Making a bootstrap see the offset charge of a Cooper-pair box with Josephson energy −2 cos φ + 2 sin 3φ

An island has H = 4(n − g)² + V in units of e²/2C, with V = −2 cos φ + 2 sin 3φ and offset charge g = 0.4. The phase has period 2π, and n = −i d/dφ counts Cooper pairs, with no cut-off. Bound the ground energy E₀.

Bounds, including those on the charging energy, ε and the shift, are rounded outwards (lower ones down, upper ones up). Gaps and percentages come from the printed numbers.

The charging energy is 4n² − 3.2n + 0.64. With u = exp(iφ), n − g has the same commutators as n, so squares alone can't prove more than the ground energy at g = 0. But charges are integers, which makes P = n(n − 1) nonnegative.

Subtracting
  0.8n(n − 1)
leaves the charging energy 3.2n² − 2.4n + 0.64, which is at least 0.19 for all real n. Its offset can only raise the energy, so E₀ ≥ 0.19 + min ε, where ε is the local energy of any exp F under 3.2n² + V. Take
  F = 0.29 cos φ − 0.07 sin 3φ
  ∂F = −0.29 sin φ − 0.21 cos 3φ
  ε = −0.20512 − 1.072 cos φ + 0.13456 cos 2φ + 0.19488 sin 2φ − 0.016 sin 3φ − 0.19488 sin 4φ − 0.07056 cos 6φ
A sum of squares proves ε ≥ −1.25, so E₀ ≥ −1.06. With more harmonics,
  F = 0.52 cos φ − 0.02 cos 2φ − 0.03 sin 2φ − 0.06 sin 3φ
  ε = −0.4928 − 0.304 cos φ + 0.0768 sin φ + 0.17664 cos 2φ − 0.08448 sin 2φ − 0.06656 cos 3φ + 0.17216 sin 3φ − 0.0032 cos 4φ − 0.29184 sin 4φ − 0.03456 cos 5φ + 0.02304 sin 5φ − 0.05184 cos 6φ
Now ε ≥ −0.98, so E₀ ≥ −0.79.

Level L imposes ⟨O†O⟩ ≥ 0 on products of up to L of V's exponentials, or up to L − 1 and one charge, and ⟨O†PO⟩ ≥ 0 on products of up to L − 1. The duals are checked exactly. The gap is the distance to the best upper bound, relative to the shift E₀(g) − E₀(0) ≈ 0.297.

L | free moments | lower bound without P | with P | gap | seconds
1 | 16 | −0.87 | −0.74 | 1.8 | 0.02
2 | 50 | −0.517 | −0.236 | 0.064 | 0.1
3 | 86 | −0.514127 | −0.216944 | 3.1×10⁻⁴ | 0.9
4 | 122 | −0.51412338 | −0.21685308 | 3.4×10⁻⁷ | 4

A trial state with |n| ≤ 30 gives E₀ ≤ −0.21685298. At g = 0, the last bound without P and a similar trial state put E₀(0) in [−0.51412338, −0.51412337], so the shift lies in [0.29727029, 0.29727040]. At level 2 the heaviest term with P is about 2.4 O†PO, with O ≈ 1 − 0.1i − 0.1u − 0.1u⁻¹, rounded to tenths and without any smaller terms.

kept at level 3 (selected cases) | lower bound | part of the full gain
no P | −0.5142 | 0%
only ⟨P⟩ ≥ 0 | −0.4026 | 37.6%
⟨O†PO⟩ with up to one exponential | −0.2331 | 94.6%
everything | −0.2170 | 100%

The last optimum without P has ⟨n⟩ = g and ⟨n(n − 1)⟩ = −0.13, which no integer charge allows.

As the offset varies:

g | E₀, from level 3 and a trial state
0.1 | [−0.488732, −0.488697]
0.2 | [−0.417002, −0.416953]
0.3 | [−0.315007, −0.314945]
0.5 | [−0.17426, −0.17415]